Choosing N-representability conditions beyond P, Q and G: one C=C bond and two Si–H σ bonds of the anion [CH-]=C[SiH3]

The anion C₂H₅Si⁻ (SMILES [CH-]=C[SiH3], with its heavy atoms numbered from the left). Bond lengths in Å: C1–C2 1.36; Si–H7, Si–H8 1.50. We keep 8 electrons in 8 localized RHF/6-31G orbitals, and freeze the other 24. Filled in the mean field: 1 = σ(C1–C2), 2 = σ(Si–H7), 3 = σ(Si–H8), 4 = π(C1–C2). Empty: 5 = π*(C1–C2), 6 = σ*(Si–H7), 7 = σ*(Si–H8), 8 = σ*(C1–C2).

H = Σ h_pq E_pq + ½ Σ (pq|rs)(E_pq E_rs − δ_qr E_ps), where E_pq = a_p†a_q + b_p†b_q, and a and b annihilate up and down electrons. Our bounds are for this finite model, defined by these rounded integrals, with h_pq = h_qp, (pq|rs) = (qp|rs) = (rs|pq) and all others zero. Repulsion integrals under 12 were replaced by their mean field. All energies are in millihartree.
h11 = −2936, h22 = −2176, h33 = −2176, h44 = −2208, h55 = −1860, h66 = −1637, h77 = −1637, h88 = −1665, h12 = 11, h13 = 11, h16 = −20, h17 = −20, h18 = 143, h23 = −72, h24 = −27, h25 = −17, h26 = −81, h27 = −68, h34 = 27, h35 = 17, h36 = −68, h37 = −81, h45 = 157, h46 = 65, h47 = −65, h56 = −15, h57 = 15, h67 = 16, h68 = −36, h78 = −36
(11|11) = 739, (11|22) = 169, (11|33) = 169, (11|44) = 484, (11|55) = 507, (11|66) = 203, (11|77) = 203, (11|88) = 667, (22|22) = 563, (22|33) = 270, (22|44) = 183, (22|55) = 160, (22|66) = 477, (22|77) = 293, (22|88) = 168, (33|33) = 563, (33|44) = 183, (33|55) = 160, (33|66) = 293, (33|77) = 477, (33|88) = 168, (44|44) = 433, (44|55) = 422, (44|66) = 212, (44|77) = 212, (44|88) = 466, (55|55) = 515, (55|66) = 186, (55|77) = 186, (55|88) = 520, (66|66) = 450, (66|77) = 311, (66|88) = 199, (77|77) = 450, (77|88) = 199, (88|88) = 657
(14|14) = 56, (15|15) = 25, (18|18) = 143, (26|26) = 117, (27|27) = 17, (36|36) = 17, (37|37) = 117, (45|45) = 112, (48|48) = 24, (58|58) = 40, (67|67) = 22
(11|16) = 20, (11|17) = 20, (11|26) = 22, (11|37) = 22, (11|46) = −50, (11|47) = 50, (11|56) = 24, (11|57) = −24, (11|67) = −23, (22|18) = −18, (22|25) = 17, (22|26) = −91, (22|36) = 34, (22|37) = 42, (22|45) = −29, (22|46) = 24, (22|47) = −12, (22|56) = −15, (22|67) = 29, (33|18) = −18, (33|26) = 42, (33|27) = 34, (33|35) = −17, (33|37) = −91, (33|45) = −29, (33|46) = 12, (33|47) = −24, (33|57) = 15, (33|67) = 29, (44|18) = −35, (44|26) = 22, (44|37) = 22, (44|45) = −40, (44|46) = −38, (44|47) = 38, (44|56) = 22, (44|57) = −22, (44|67) = −22, (55|18) = 43, (55|26) = 18, (55|37) = 18, (55|45) = 51, (55|46) = −36, (55|47) = 36, (55|56) = 14, (55|57) = −14, (55|67) = −18, (66|18) = −24, (66|25) = 12, (66|26) = −62, (66|36) = 21, (66|37) = 42, (66|45) = −36, (66|46) = 20, (66|67) = 17, (77|18) = −24, (77|26) = 42, (77|27) = 21, (77|35) = −12, (77|37) = −62, (77|45) = −36, (77|47) = −20, (77|67) = 17, (88|16) = 17, (88|17) = 17, (88|26) = 22, (88|37) = 22, (88|46) = −47, (88|47) = 47, (88|56) = 23, (88|57) = −23, (88|67) = −22
(14|58) = 41, (15|48) = 22, (15|58) = 13, (18|45) = 96, (18|56) = −15, (18|57) = 15, (26|27) = 12, (27|67) = 14, (36|37) = 12, (36|67) = 14, (45|56) = −15, (45|57) = 15

How cheaply can we bound the energy E of the lowest singlet to within 0.1? The variational 2-RDM (two-electron reduced density matrix) lower bound, or bootstrap, is a semidefinite program. Its unknowns are the one- and two-body moments (expectation values), and it minimizes ⟨H⟩ under conditions that the true state meets. The moments that it finds, the minimizer, need not be those of any state. They can be taken real, and averaged over spin rotations. We start with the sum rules ⟨N⟩ = 8, ⟨E_pq N⟩ = 8⟨E_pq⟩ and ⟨S²⟩ = 0, and with ⟨O†O⟩ ≥ 0 for every O that removes two electrons (the P condition), adds two (Q) or moves one (G). At each step we try further conditions, going on to larger ones, up to a limit, if none gains much. We shortlist them by their results, and from that list keep the cheapest that meets the target, or else the cheapest that gains at least three quarters as much as the best.

For orbital 1, say, α1 = a1†a1, β1 = b1†b1, α1′ = 1 − α1, n1 = E11, m1 = 2 − n1, S1 is its spin, and s1 and d1 project on single and double occupation. A configuration lists the number of electrons in each orbital. The upper bound comes from a trial state, here the lowest singlet eigenvector, at −11036.309. Its main configurations, with their weights rounded down, are 22220000 94.7%, 22202000 1.9%, 20220200 0.81%, 22020020 0.81%, 12211001 0.76%, 22211000 0.29%. Numbers are computed in floating point unless they are called proved. Proved bounds are rounded outwards. Unproved energies and gains can be off by 1 in their last digit, as we round them so that they add up. Working uses the printed numbers, an expectation value given without working uses the unrounded moments, and a 0 may be a small number rounded.

Step 1. P, Q and G give −11039.099, which leaves a gap of 2.790. We show a few of the moments, rounded, in units of 10⁻⁵. We mostly pick ones that differ a lot from the trial state's, or that a test below depends on.
moment | meaning | trial state | minimizer
d8 | σ*(C1–C2) doubly occupied | 307 | 375
m1n5 | holes in σ(C1–C2) times electrons in π*(C1–C2) | 956 | 1270
m1n8 | holes in σ(C1–C2) times electrons in σ*(C1–C2) | 1980 | 2243
m4n6 | holes in π(C1–C2) times electrons in σ*(Si–H7) | 113 | 2283
m4n7 | holes in π(C1–C2) times electrons in σ*(Si–H8) | 113 | 2283
S5·S8 | spin correlation of π*(C1–C2) and σ*(C1–C2) | −305 | −426
E51E84 | electrons from σ(C1–C2) to π*(C1–C2) and from π(C1–C2) to σ*(C1–C2) | 2046 | 684
Against the trial state, the minimizer changes the terms of H that move no electrons by +5.63. Among the others, it saves most on moving two electrons from σ(C1–C2) and π(C1–C2) to π*(C1–C2) and σ*(C1–C2) (−1.95), then a pair from σ(Si–H7) to σ*(Si–H7) (−1.00), then a pair from σ(Si–H8) to σ*(Si–H8) (−1.00).
With K = n5 + n6 + n7 + n8 electrons excited, ⟨K(K − 1)⟩/⟨K⟩ would be 1 for double excitations alone. It is 1.04 in the trial state and 2.53 in the minimizer, whose excitations come in larger bunches.

Erdahl's T1 condition is ⟨O†O + OO†⟩ ≥ 0 for any sum O of products of three annihilators. The three-body terms cancel. T2 is like T1, but for products of a creator followed by two annihilators. The negative eigenvalues of the whole T1 matrix, over spin orbitals, add up to −18761 in those units, with most weight on products of the orbitals 146 (5%), 147 (5%), 246 (4%) and 347 (4%). Those of T2 add up to −92096, led by 5†46 (2%), 5†47 (2%), 4†45 (1%) and 5†45 (1%).

To find the numbered tests, we scan thousands of simple inequalities at the minimizer, and pick a few that it breaks, favouring short ones with a large estimated gain. For contrast, we sometimes add one that it meets.

(1) The spin of σ*(C1–C2) can't pair fully with σ(C1–C2) and π*(C1–C2) at once. They have spin j ≤ 1, and its product with a spin ½ is at least −(j + 1)/2. So S8·(S1 + S5) ≥ −s8.
⟨s8 + S1·S8 + S5·S8⟩ = 768 + (−498) + (−426) = −156, which is impossible. The trial state gives 20.

(2) An orbital that is empty or doubly occupied acts as a spin ½ (Anderson's pseudospin), which adding a pair flips. W = ¼[(n7 − 1)(n8 − 1) + (E78² + E87²)] is a product of the pseudospins of σ*(Si–H8) and σ*(C1–C2). It is ¼ or −¾ if neither is singly occupied, and otherwise 0. So W ≤ ¼(1 − s8).
⟨¼(1 − s8) − W⟩ = ⟨¼ n7 + ½ d8 − ¼ n7n8 − ½ E87²⟩ = ¼(2018) + ½(375) − ¼(1675) − ½(7) ≈ 270, so it holds. The trial state gives 596.

(3) X = α5 + α8 − α1′ takes integer values, so X(X − 1) ≥ 0.
⟨½X(X − 1)⟩ = ⟨α1′ − α1′α5 − α1′α8 + α5α8⟩ = 775 − 229 − 727 + 122 = −59, which is impossible. The trial state gives 0.6.

Braces limit O to some orbitals. Three sets in braces give the orbitals for each of O's three factors. Doublet or quartet limits O to that spin. We can ask that a few orbitals have a positive reduced density matrix, with only the electron numbers and spins that the other orbitals can complete. Its higher moments are new unknowns, shared with any other condition on those orbitals.
A condition's cost is its number of Lagrange multipliers: one for an equation or inequality, and r(r + 1)/2 for each spin block with r rows, which makes 6304 for P, Q and G. Its least eigenvalue is that of its matrix at the current minimizer, in the moments' units, with a row for each distinct product of operators. Its gain is the rise in the bound when we add it and solve again. A density matrix has a row for each allowed state. Higher moments are chosen to make the least eigenvalue as large as possible, even where kept conditions share them.
To search for good orbitals for a type of condition, we estimate the gains of many choices, solve with up to three of the most promising, and list the best. Other candidates may just take the orbitals of a numbered test. In all we solve with 11 conditions, and list 7.
condition | cost | least eigenvalue | gain
(2) alone | 1 | – | 0.000
density matrix of {1,5,8} | 105 | −8.7 | 0.513
T1 on {1,4,5,8} | 220 | −186 | 0.581
quartet T2 on {1,4,5,8} | 300 | −141 | 0.823
density matrix of {1,4,5,8} | 945 | −6.1 | 1.010
T2 on {6,7}†{2,6,7}{3,4,6,7} | 991 | −310 | 0.532
quartet T1 | 1596 | −241 | 0.777
We keep quartet T2 on {1,4,5,8}, and the gap falls to 1.967.

Step 2.
moment | meaning | trial state | minimizer
m3n7 | holes in σ(Si–H8) times electrons in σ*(Si–H8) | 3487 | 3863
m4n6 | holes in π(C1–C2) times electrons in σ*(Si–H7) | 113 | 2241
m4n7 | holes in π(C1–C2) times electrons in σ*(Si–H8) | 113 | 2241
E76 | an electron from σ*(Si–H7) to σ*(Si–H8) | 370 | 171
E62² | a pair from σ(Si–H7) to σ*(Si–H7) | −18395 | −19200
⟨K(K − 1)⟩/⟨K⟩ is 2.40, against 1.04 in the trial state.

The negative eigenvalues of T1 add up to −16653, led by 236 (4%), 237 (4%), 267 (4%) and 367 (4%). Those of T2 add up to −79547, led by 5†46 (2%), 5†47 (2%), 4†45 (2%) and 5†45 (2%).

(4) This tests the amplitude for moving an electron from σ*(Si–H7) to σ*(Si–H8) with the T2 operators u = b6†a6a7, v = b7†a6a7 and w = b6†a4a7, writing (u,v) for ⟨u†v + vu†⟩.
(u,u) = ⟨α6β6′α7 + α6′β6α7′⟩ = ⟨β6 − α6β6 + α6α7 − β6α7⟩ = 1005 − 961 + 261 − 251 = 54
(v,v) = ⟨α6α7β7′ + α6′α7′β7⟩ = ⟨β7 + α6α7 − α6β7 − α7β7⟩ = 1005 + 261 − 251 − 961 = 54
(w,w) = ⟨α4β6′α7 + α4′β6α7′⟩ = ⟨α7 + α4′β6 − α4′α7 − β6α7⟩ = 1005 + 536 − 584 − 251 = 706
(u,v) = ⟨b7†b6 − b7†b6α6 − b7†b6α7⟩ = 86 − 98 − 98 = −110
(u,w) = ⟨−a6†a4β6 + a6†a4α7⟩ = −19 + 241 = 222
(v,w) = ⟨−a6†b6†b7a4⟩ = 11
For O = 4u + 3v − w, (O,O) = 16(54) + 9(54) + 706 + 24(−110) − 8(222) − 6(11) = −2426, which is impossible. The trial state gives 1076.

(5) This tests the amplitude for moving a pair from σ*(Si–H7) to σ*(Si–H8) with the T1 operators u = a3a7b7 and v = a3a6b6.
(u,u) = ⟨α3α7β7 + α3′α7′β7′⟩ = ⟨α3′ − α3′α7 − α3′β7 + α7β7⟩ = 1003 − 966 − 965 + 961 = 33
(v,v) = ⟨α3α6β6 + α3′α6′β6′⟩ = ⟨α3′ − α3′α6 − α3′β6 + α6β6⟩ = 1003 − 272 − 272 + 961 = 1420
(u,v) = ⟨a7†b7†b6a6⟩ = 296
For O = 5u − v, (O,O) = 25(33) + 1420 − 10(296) = −715, which is impossible. The trial state gives 687. Mixing in 715/1402 ≈ 51% of the trial state would repair it, so alone it can close at most that much of the gap.

The Brillouin conditions are ⟨[H, E_pq]⟩ = 0, which holds in any eigenstate.
We solve with 12 conditions, and list 8.
condition | cost | least eigenvalue | gain
(5) alone | 1 | – | 0.030
Brillouin conditions | 28 | – | 0.008
quartet T1 on {2,3,4,5,6,7} | 210 | −168 | 0.347
quartet T2 on {3,4,6,7} | 300 | −218 | 0.409
density matrices of {2,3,7}, {2,6,7}, {3,6,7} and {4,6,7} | 420 | −28 | 0.661
T2 on {4,6,7} | 423 | −267 | 0.331
T1 on {2,3,4,6,7} | 875 | −212 | 0.759
density matrix of {1,4,5,8} | 945 | −1.0 | 0.187
We keep the density matrices of {2,3,7}, {2,6,7}, {3,6,7} and {4,6,7}, and the gap falls to 1.306.

Step 3.
moment | meaning | trial state | minimizer
m1n8 | holes in σ(C1–C2) times electrons in σ*(C1–C2) | 1980 | 2099
m4n6 | holes in π(C1–C2) times electrons in σ*(Si–H7) | 113 | 1381
m4n7 | holes in π(C1–C2) times electrons in σ*(Si–H8) | 113 | 1359
n6n8 | electrons in σ*(Si–H7) times electrons in σ*(C1–C2) | 27 | 1053
E81E54 | electrons from σ(C1–C2) to σ*(C1–C2) and from π(C1–C2) to π*(C1–C2) | −16041 | −16435
⟨K(K − 1)⟩/⟨K⟩ is 1.85, against 1.04 in the trial state.

The negative eigenvalues of T1 add up to −10297, led by 357 (5%), 256 (5%), 236 (4%) and 367 (4%). Those of T2 add up to −46597, led by 5†45 (2%), 4†45 (2%), 3†26 (1%) and 7†26 (1%).

(6) This tests the amplitude for moving a pair from σ(C1–C2) to π(C1–C2) with the T1 operators u = a1b1a8, v = a1b6a8, w = a1b7a8 and x = a4b4a8.
(u,u) = ⟨α1β1α8 + α1′β1′α8′⟩ = ⟨α8 + α1′β1′ − α1′α8 − β1′α8⟩ = 35
(v,v) = ⟨α1β6α8 + α1′β6′α8′⟩ = ⟨α1′ − α1′β6 − α1′α8 + β6α8⟩ = 68
(w,w) = ⟨α1β7α8 + α1′β7′α8′⟩ = ⟨α1′ − α1′β7 − α1′α8 + β7α8⟩ = 68
(x,x) = ⟨α4β4α8 + α4′β4′α8′⟩ = ⟨α8 + α4′β4′ − α4′α8 − β4′α8⟩ = 2438
(u,v) = ⟨−b6†b1α1′ + b6†b1α8⟩ = −68
(u,w) = ⟨−b7†b1α1′ + b7†b1α8⟩ = −68
(u,x) = ⟨a4†b4†b1a1⟩ = 261
(v,w) = ⟨−b7†b6α1′ + b7†b6α8⟩ = 42
(v,x) = ⟨a1†b6†b4a4⟩ = 31
(w,x) = ⟨a1†b7†b4a4⟩ = 32
For O = 7u + 3v + 3w − x, (O,O) = 49(35) + 9(68) + 9(68) + 2438 + 42(−68) + 42(−68) − 14(261) + 18(42) − 6(31) − 6(32) = −3611, which is impossible. The trial state gives 1451.

(7) This tests the amplitude for moving two electrons from σ(C1–C2) and π*(C1–C2) to π(C1–C2) and σ*(C1–C2) with the T2 operators u = b1†a1a8, v = b6†a1a8 and w = b4†a1a5.
(u,u) = ⟨α1β1′α8 + α1′β1α8′⟩ = ⟨α1′ − α1′β1′ − α1′α8 + β1′α8⟩ = 758 − 339 − 693 + 357 = 83
(v,v) = ⟨α1β6′α8 + α1′β6α8′⟩ = ⟨α8 + α1′β6 − α1′α8 − β6α8⟩ = 746 + 262 − 693 − 264 = 51
(w,w) = ⟨α1β4′α5 + α1′β4α5′⟩ = ⟨α1′ − α1′β4′ − α1′α5 + β4′α5⟩ = 758 − 339 − 183 + 2190 = 2426
(u,v) = ⟨b6†b1α1′ − b6†b1α8⟩ = 34 − (−34) = 68
(u,w) = ⟨−a8†b4†b1a5⟩ = 404
(v,w) = ⟨−a5†b6†b4a8⟩ = −25
For O = 7u − 5v − w, (O,O) = 49(83) + 25(51) + 2426 − 70(68) − 14(404) + 10(−25) = −2898, which is impossible. The trial state gives 2164. So alone it can close at most 2898/5062 ≈ 57% of the gap.

We solve with 22 conditions, and list 12. From a long list like this one we also drop some at random, but never the best of all.
condition | cost | least eigenvalue | gain
(7) alone | 1 | – | 0.011
(6) with any coefficients | 10 | −54 | 0.028
Brillouin conditions | 28 | – | 0.009
T1 on {8}{1,4}{1,4,6,7} | 93 | −65 | 0.048
T2 on {1,4,6}†{1}{5,8} | 99 | −41 | 0.014
T2 on {2,3}†{5,6}{2,3,4} | 378 | −141 | 0.024
T1 on {2,3,4,6,7} | 875 | −67 | 0.171
quartet T1 | 1596 | −136 | 0.165
density matrices of {1,4,7,8} and {2,3,6,7} | 1890 | −1.9 | 0.231
T1 on {1,3,4,5,7,8} | 2695 | −136 | 0.185
quartet T2 on {2,3,4,6,7,8}†{2,4,5,6,7}{3,4,5,6,7} | 4095 | −142 | 0.249
T1 on {1,3,4,5,6,7,8} | 6958 | −259 | 0.454
We keep T1 on {1,3,4,5,6,7,8}, and the gap falls to 0.852.

Step 4. The unit is now 10⁻⁴.
moment | meaning | trial state | minimizer
m1m2 | holes in σ(C1–C2) times holes in σ(Si–H7) | 3 | 85
m1n6 | holes in σ(C1–C2) times electrons in σ*(Si–H7) | 3 | 85
m2n5 | holes in σ(Si–H7) times electrons in π*(C1–C2) | 12 | 91
E42 | an electron from σ(Si–H7) to π(C1–C2) | 20 | 37
E81E54 | electrons from σ(C1–C2) to σ*(C1–C2) and from π(C1–C2) to π*(C1–C2) | −1604 | −1637
Against the trial state, the minimizer changes the terms of H that move no electrons by +2.43. Among the others, it saves most on moving two electrons from σ(C1–C2) and π(C1–C2) to π*(C1–C2) and σ*(C1–C2) (−0.63), then a pair from π(C1–C2) to π*(C1–C2) (−0.44), then a pair from σ(C1–C2) to σ*(C1–C2) (−0.37).
⟨K(K − 1)⟩/⟨K⟩ is 1.63, against 1.04 in the trial state.

The negative eigenvalues of T1 add up to −294, led by 256 (11%), 237 (10%), 267 (9%) and 456 (8%). Those of T2 add up to −1469, led by 5†45 (3%), 6†26 (3%), 4†45 (3%) and 7†37 (2%).

(8) This tests the amplitude for moving an electron from σ(Si–H7) to π(C1–C2) with the T1 operators u = a2a5a6, v = a4a5a6 and w = a1a6a8.
(u,u) = ⟨α2α5α6 + α2′α5′α6′⟩ = ⟨α2′ − α2′α5 − α2′α6 + α5α6⟩ = 95 − 23 − 91 + 22 = 3
(v,v) = ⟨α4α5α6 + α4′α5′α6′⟩ = ⟨α4′ − α4′α5 − α4′α6 + α5α6⟩ = 271 − 263 − 23 + 22 = 7
(w,w) = ⟨α1α6α8 + α1′α6′α8′⟩ = ⟨α1′ − α1′α6 − α1′α8 + α6α8⟩ = 75 − 21 − 68 + 20 = 6
(u,v) = ⟨−a4†a2 + a4†a2α5 + a4†a2α6⟩ = −19 + 7 + 1 = −11
(u,w) = ⟨−a1†a8†a5a2⟩ = 1
(v,w) = ⟨−a1†a8†a5a4⟩ = 5
For O = 4u + 3v − 2w, (O,O) = 16(3) + 9(7) + 4(6) + 24(−11) − 16(1) − 12(5) = −205, which is impossible. The trial state gives 47.

T2′ extends T2 by letting each of its two squares add its own single annihilators, on any of the same orbitals, to O.
We solve with 9 conditions, and list 8.
condition | cost | least eigenvalue | gain
(8) with any coefficients | 6 | −6.7 | 0.011
Brillouin conditions | 28 | – | 0.003
quartet T1 | 1596 | −9.9 | 0.062
density matrices of {2,3,6,7} and {3,4,6,7} | 1890 | −0.23 | 0.209
T2 on {2,3,4,5,6}†{2,3}{4,6,7} | 2295 | −5.4 | 0.028
T2 on {2,3,4,6,7} | 9150 | −7.9 | 0.178
all of T1 | 15792 | −12 | 0.209
T2′ on {2,3,4,5,6,8}†{3,5,6,7}{2,3,4,6,7} | 23670 | −15 | 0.358
We keep T2′ on {2,3,4,5,6,8}†{3,5,6,7}{2,3,4,6,7}, and the gap falls to 0.494.

Step 5.
moment | meaning | trial state | minimizer
m1m2 | holes in σ(C1–C2) times holes in σ(Si–H7) | 3 | 71
m1n6 | holes in σ(C1–C2) times electrons in σ*(Si–H7) | 3 | 72
m2n8 | holes in σ(Si–H7) times electrons in σ*(C1–C2) | 3 | 72
E81² | a pair from σ(C1–C2) to σ*(C1–C2) | −1071 | −1095
E81E54 | electrons from σ(C1–C2) to σ*(C1–C2) and from π(C1–C2) to π*(C1–C2) | −1604 | −1638
⟨K(K − 1)⟩/⟨K⟩ is 1.34, against 1.04 in the trial state.

The negative eigenvalues of T1 add up to −158, led by 237 (9%), 267 (9%), 268 (6%) and 168 (5%). Those of T2 add up to −746, led by 6†26 (3%), 8†18 (3%), 7†37 (3%) and 1†18 (2%).

condition | cost | least eigenvalue | gain
quartet T1 | 1596 | −4.4 | 0.023
density matrices of {1,2,3,7} and {1,4,5,8} | 1890 | −0.20 | 0.094
density matrices of {2,3,6,7} and {3,4,6,7} | 1890 | −0.01 | 0.025
T2 on {1,4,5,6,8} | 9150 | −7.0 | 0.065
all of T1 | 15792 | −4.6 | 0.071
T2 on {1,4,5,6,7,8} | 27531 | −13 | 0.162
T2 on {2,3,4,5,6,7,8}†{1,2,3,4,6,7}{1,2,3,6,7,8} | 65163 | −13 | 0.071
The last addition has cut the gain of the density matrices of {2,3,6,7} and {3,4,6,7} from 0.209 to 0.025. We keep T2 on {1,4,5,6,7,8}, and the gap falls to 0.332.

Step 6.
moment | meaning | trial state | minimizer
m1m2 | holes in σ(C1–C2) times holes in σ(Si–H7) | 3 | 10
m2n5 | holes in σ(Si–H7) times electrons in π*(C1–C2) | 12 | 23
n5n6 | electrons in π*(C1–C2) times electrons in σ*(Si–H7) | 11 | 21
E81² | a pair from σ(C1–C2) to σ*(C1–C2) | −1071 | −1082
E81E54 | electrons from σ(C1–C2) to σ*(C1–C2) and from π(C1–C2) to π*(C1–C2) | −1604 | −1621

The negative eigenvalues of T1 add up to −89, led by 268 (14%), 145 (11%), 158 (10%) and 237 (7%). Those of T2 add up to −314, led by 1†26 (5%), 2†12 (3%), 5†26 (3%) and 4†26 (3%).

condition | cost | least eigenvalue | gain
Brillouin conditions | 28 | – | 0.006
all of T1 | 15792 | −3.6 | 0.069
quartet T2 | 25200 | −4.1 | 0.060
T2 on {1,2,4,5,6,7,8}†{1,2,3,4,6}{1,2,3,4,5,8} | 57456 | −4.6 | 0.021
We keep all of T1, and the gap falls to 0.263.

Step 7.
moment | meaning | trial state | minimizer
m2n5 | holes in σ(Si–H7) times electrons in π*(C1–C2) | 12 | 20
m3m4 | holes in σ(Si–H8) times holes in π(C1–C2) | 10 | 17
m3n5 | holes in σ(Si–H8) times electrons in π*(C1–C2) | 12 | 19
E81² | a pair from σ(C1–C2) to σ*(C1–C2) | −1071 | −1081
E81E54 | electrons from σ(C1–C2) to σ*(C1–C2) and from π(C1–C2) to π*(C1–C2) | −1604 | −1616
Against the trial state, the minimizer changes the terms of H that move no electrons by +0.830. Among the others, it saves most on moving two electrons from σ(C1–C2) and π(C1–C2) to π*(C1–C2) and σ*(C1–C2) (−0.240), then a pair from σ(C1–C2) to σ*(C1–C2) (−0.140), then a pair from π(C1–C2) to π*(C1–C2) (−0.117).

The whole T1 matrix has hardly any negative part. The negative eigenvalues of T2 add up to −56, led by 5†45 (8%), 4†45 (5%), 7†37 (3%) and 1†18 (3%).

condition | cost | least eigenvalue | gain
Brillouin conditions | 28 | – | 0.007
quartet T1 | 1596 | 0 | 0.000
density matrices of {1,2,3,4} and {1,4,5,8} | 1890 | −0.01 | 0.040
T2 on {1,3,4,5,8} | 9150 | −0.29 | 0.001
quartet T2 | 25200 | −0.42 | 0.018
We keep the density matrices of {1,2,3,4} and {1,4,5,8}, and the gap falls to 0.223.

Step 8. The unit is now 10⁻⁵.
moment | meaning | trial state | minimizer
m2n5 | holes in σ(Si–H7) times electrons in π*(C1–C2) | 117 | 201
m3m4 | holes in σ(Si–H8) times holes in π(C1–C2) | 100 | 181
m3n5 | holes in σ(Si–H8) times electrons in π*(C1–C2) | 117 | 203
E54² | a pair from π(C1–C2) to π*(C1–C2) | −28030 | −28143
E51E84 | electrons from σ(C1–C2) to π*(C1–C2) and from π(C1–C2) to σ*(C1–C2) | 2046 | 1982

The negative eigenvalues of T2 add up to −531, led by 5†45 (7%), 4†45 (4%), 7†26 (4%) and 7†47 (3%).

condition | cost | least eigenvalue | gain
T2 on {1,2,3,4,5,8} | 27531 | −12 | 0.005
T2 on {1,2,4,5,6,7,8}†{1,2,4,5,6,7}{1,2,4,5,7,8} | 65163 | −13 | 0.024
We keep T2 on {1,2,4,5,6,7,8}†{1,2,4,5,6,7}{1,2,4,5,7,8}, and the gap falls to 0.199.

We stop here, at our limit of eight steps.

These eight additions cost 141724, and fall short of the target. Leaving out each addition in turn would lose 0.000, 0.000, 0.000, 0.070, 0.048, 0.044, 0.035 and 0.024. For comparison, P, Q and G would leave 0.695 with all of T1 at a cost of 15792, or 0.022 with all of T2′ at a cost of 164856.

For the conditions that we kept, the Lagrange multipliers write H as a constant plus terms with nonnegative expectation values (a sum-of-squares certificate, too long to print). Rounding them and the trial state, checking in exact arithmetic and rounding the result outwards proves −11036.508 ≤ E ≤ −11036.308.
Evaluating the certificate in the trial state shows where the remaining gap is, rounded so as to add up: 0.010 in P, 0.005 in Q, 0.031 in G, 0.035 in T2′ on {2,3,4,5,6,8}†{3,5,6,7}{2,3,4,6,7}, 0.031 in T2 on {1,4,5,6,7,8}, 0.027 in all of T1, 0.020 in the density matrices of {1,2,3,4} and {1,4,5,8} and 0.040 in T2 on {1,2,4,5,6,7,8}†{1,2,4,5,6,7}{1,2,4,5,7,8}. The other conditions have under 0.001 each.